Inner projections for two particles on a sphere, with dipolar repulsion

Two spin-½ fermions on the surface of a sphere in ℝ³ have H = −½(∇₁² + ∇₂²) + V, with V = 3/r³ along the chord r, for unit radius. E is the second level of symmetry ³Dᵉ, whose states are functions of r times x₁y₁ − x₂y₂.

Bounds are rounded outwards (lower ones down, upper ones up). Gaps come from the printed numbers.

Write the state as f(r) times the free state with orbital momenta 0 and 2. On f, H = 3 + K + V, and means ⟨…⟩ have the weight r³(4 − r²) on [0, 2]. Here Krᵏ = ¼k(k + 6) rᵏ − k(k + 2) rᵏ⁻², so Kr = −3/r + (7/4)r, Kr² = −8 + 4r² and Kr³ = −15r + (27/4)r³. Its levels are 0, 4, 10, 18, … ⟨Krᵏ⟩ = 0 and ⟨r⟩ = 48/35 give ⟨r⁻¹⟩ = 4/5, ⟨r²⟩ = 2, ⟨r³⟩ = 64/21, ⟨r⁴⟩ = 24/5, ⟨r⁵⟩ = 256/33, ⟨r⁶⟩ = 64/5, ⟨r⁷⟩ = 3072/143, ⟨r⁸⟩ = 256/7 and ⟨r⁹⟩ = 4096/65.

Schwarz's inequality gives V ≥ |g⟩⟨g|/⟨g²/V⟩ for any g. Choosing g = (K − ε)f makes this weaker repulsion solvable: it lifts as many of K's levels above ε as the quadratic form G = ⟨fg⟩ + ⟨g²/V⟩ has negative directions. Try f = 1 − (1/2)r², with Kf = 4 − 2r² and 1/V = r³/3:
⟨f²⟩ = ⟨1 − r² + (1/4)r⁴⟩ = 1 − 2 + 6/5 = 1/5
⟨r³f²⟩ = ⟨r³ − r⁵ + (1/4)r⁷⟩ = 64/21 − 256/33 + 768/143 = 1984/3003.
So G = (1984/9009)(ε − 4)² − (1/5)(ε − 4), negative from 4.000 to 4.908. Hence E − 3 ≥ 4.908.

At ε = 6.78, one of two levels must be lifted:
f = 1 − 3.79r − 1.3r² + 2.1r³
g = 11.37/r + 3.62 − 12.4363r + 3.614r² − 0.063r³
⟨fg⟩ ≈ −5.123356
⟨g²/V⟩ ≈ 5.123038.
G ≈ −0.000318 < 0, so E − 3 ≥ 6.78. Bazley's projection on 2, 3, 4, 8 and 16 of K's eigenfunctions gives 5.557, 6.494, 6.716, 6.78717 and 6.787543.

Building f from the first n of 1, r, r², …, with Rayleigh–Ritz in the same, encloses E − 3. Gaps are relative to V's shift of this level, about 2.79.
n | lower | upper | gap | time
3 | 6.48 | 7.18 | 25% | 10 ms
4 | 6.780 | 6.799 | 0.68% | 20 ms
6 | 6.78710 | 6.78775 | 0.023% | 20 ms
8 | 6.787587 | 6.787665 | 0.0028% | 40 ms
12 | 6.7875969 | 6.7875995 | 9.3×10⁻⁵% | 70 ms
16 | 6.787598774 | 6.787598864 | 3.2×10⁻⁶% | 0.12 s
So 9.787598774 ≤ E ≤ 9.787598864.